The ground-state spin of spins 1/2 on a 14-site fragment of the triangular lattice

All 14 sites have spin s = 1/2. H = Σ J Sᵢ·Sⱼ over 21 bonds:
J = 3 on 1–2, 4–6, 4–7, 5–6, 5–8, 5–9, 6–7, 6–10, 7–10, 8–9, 8–11, 9–10, 9–11, 13–14
J = 2 on 1–3, 2–3, 3–5, 6–9, 10–12, 12–13, 12–14
Without diagonalizing, which total spin from 0 to 7 has the least energy E(S)? M is the total Sᶻ.

Bounds are rounded outwards (lower ones down, upper ones up). Differences and the percentage come from the printed bounds.

Lieb–Mattis fails on the loop 1–2–3–1, with its 3 antiferromagnetic bonds. A best collinear state turns 2, 4, 5, 10, 11, 13 down and frustrates 1–3, 6–7, 6–9, 8–9, 12–14, for an energy −14 + 2×3 = −8 and |M| = 1. A matrix-product state certifies E(1) ≤ −16.167. Any sector with a lower bound above that is out.

Split H − 4M into solvable pieces, whose minima add up to a lower bound. S(A) sums the spins on the sites A, and a ⊗ b → c gives the sizes of two spins and of their sum. M′ is a piece's own M:
  S₁·S₂ − M′ is least at 1/2 ⊗ 1/2 → 0: −0.75 − 1×0 = −0.75; likewise S₁₃·S₁₄
  S₃·S₅ − M′ is least at 1/2 ⊗ 1/2 → 0: −0.75 − 1×0 = −0.75; likewise S₁₀·S₁₂
  0.6 S₅·S₈ − 0.6M′ is least at 1/2 ⊗ 1/2 → 0: 0.6×(−0.75) − 0.6×0 = −0.45; likewise S₇·S₁₀
  0.4 S₅·S(3,6,8) is least at 1/2 ⊗ 3/2 → 1: 0.4×(−1.25) = −0.5; likewise S₁₀·S(7,9,12)
  0.6 S₅·S(3,6,8,9) is least at 1/2 ⊗ 2 → 3/2: 0.6×(−1.5) = −0.9; likewise S₁₀·S(6,7,9,12)
  0.5 S₆·S(4,5) − 0.75M′ is least at 1/2 ⊗ 1 → 1/2: 0.5×(−1) − 0.75×(1/2) = −0.875; likewise S₉·S(10,11)
  0.5 S₇·S(4,10) − 0.75M′ is least at 1/2 ⊗ 1 → 1/2: 0.5×(−1) − 0.75×(1/2) = −0.875; likewise S₈·S(5,11)
  S(1,2,3)² − 3M′ is least at spin 1/2: 0.75 − 3×(1/2) = −0.75; likewise S(12,13,14)²
  1.15 S(4,6,7)² − 2.3M′ is least at spin 1/2: 1.15×0.75 − 2.3×(1/2) = −0.2875; likewise S(8,9,11)²
  0.5 S(5,6,9)² − 0.05M′ is least at spin 1/2: 0.5×0.75 − 0.05×(1/2) = 0.35; likewise S(6,9,10)²
  0.35 S(5,8,9)² − 0.15M′ is least at spin 1/2: 0.35×0.75 − 0.15×(1/2) = 0.1875; likewise S(6,7,10)²
  0.2 S(4,10)·S(6,7) − 0.2M′ is least at 1 ⊗ 1 → 0: 0.2×(−2) − 0.2×0 = −0.4; likewise S(5,11)·S(8,9)
  0.5 S(5,10)·S(6,9) − 0.5M′ is least at 1 ⊗ 1 → 0: 0.5×(−2) − 0.5×0 = −1
Bonds in several pieces get their full J: 2 + 1 = 3 on 1–2; 1 + 0.6 + 0.4 = 2 on 3–5; 2.3 + 0.5 + 0.2 = 3 on 4–6, 4–7; 1 + 0.6 + 2×0.5 + 0.4 = 3 on 5–6; 0.7 + 2×0.6 + 0.5 + 0.4 + 0.2 = 3 on 5–8; 1 + 0.7 + 0.6 + 0.5 + 0.2 = 3 on 5–9; 2.3 + 0.7 = 3 on 6–7; 2×1 = 2 on 6–9 (and bonds equivalent by symmetry). The pieces' fields total 3 + 1 = 4 on 1, 2, 3, 12, 13, 14; 2.3 + 2×0.75 + 0.2 = 4 on 4, 11; 1 + 2×0.75 + 0.6 + 0.5 + 0.2 + 0.15 + 0.05 = 4 on 5, 10; 2.3 + 0.75 + 0.5 + 0.2 + 0.15 + 2×0.05 = 4 on 6, 9; 2.3 + 0.75 + 0.6 + 0.2 + 0.15 = 4 on 7, 8. Subtract the squares' s(s+1) terms, 13.5. The sum is −2×0.75 − 2×0.75 − 2×0.45 − 2×0.5 − 2×0.9 − 2×0.875 − 2×0.875 − 2×0.75 − 2×0.2875 + 2×0.35 + 2×0.1875 − 2×0.4 − 1 − 13.5 = −26.5, so at M = S, E(S) ≥ −26.5 + 4S. That reaches −16.167 at S ≈ 2.58, and excludes S ≥ 3.

A moment bound minimizes ⟨H⟩ requiring only ⟨O†O⟩ ≥ 0 for spin polynomials O of a given degree (at degree 3, scalars and vectors on connected sites), and that S² acts as S(S+1) in the moments used. Optimality adds two facts about a sector's lowest state: ⟨[H, Sᵢ·Sⱼ×Sₖ]⟩ = 0, and ⟨[O, [H, O]]⟩ ≥ 0 for O = Σ c Sᵢ·Sⱼ. Certified bounds on E(S) (costs are for S = 1):
S | multiplets | degree 1 (37 moments, <0.1 s) ≥ | degree 2 (914, 1 s) ≥ | + optimality (914, 2 s) ≥ | + degree 3 (1810, 4 s) ≥ | trial ≤
0 | 429 | −25.204 | −15.939 | −15.901 | −15.838 | −15.837
1 | 1001 | −24.499 | −16.281 | −16.229 | −16.172 | −16.167
2 | 1001 | −22.983 | −14.027 | −13.868 | −13.539 | −13.458
The spins not listed are already excluded.

Degree 1 removes none; degree 2 removes S = 0 and 2. E(1) is enclosed to 0.005 (0.031% of 16.167). So the ground state has S = 1, as the collinear state suggests. The lowest level of another spin lies between −15.838 + 16.167 = 0.329 and −15.837 + 16.172 = 0.335 higher.

Uncertified mean ⟨Sᶻᵢ⟩ at M = S = 1 in the last relaxation (trial state in brackets): 0.00 (0.00) on {1,2,13,14}, 0.45 (0.45) on {3,12}, −0.13 (−0.13) on {4,11}, −0.18 (−0.18) on {5,10}, 0.19 (0.19) on {6,9}, 0.17 (0.17) on {7,8}.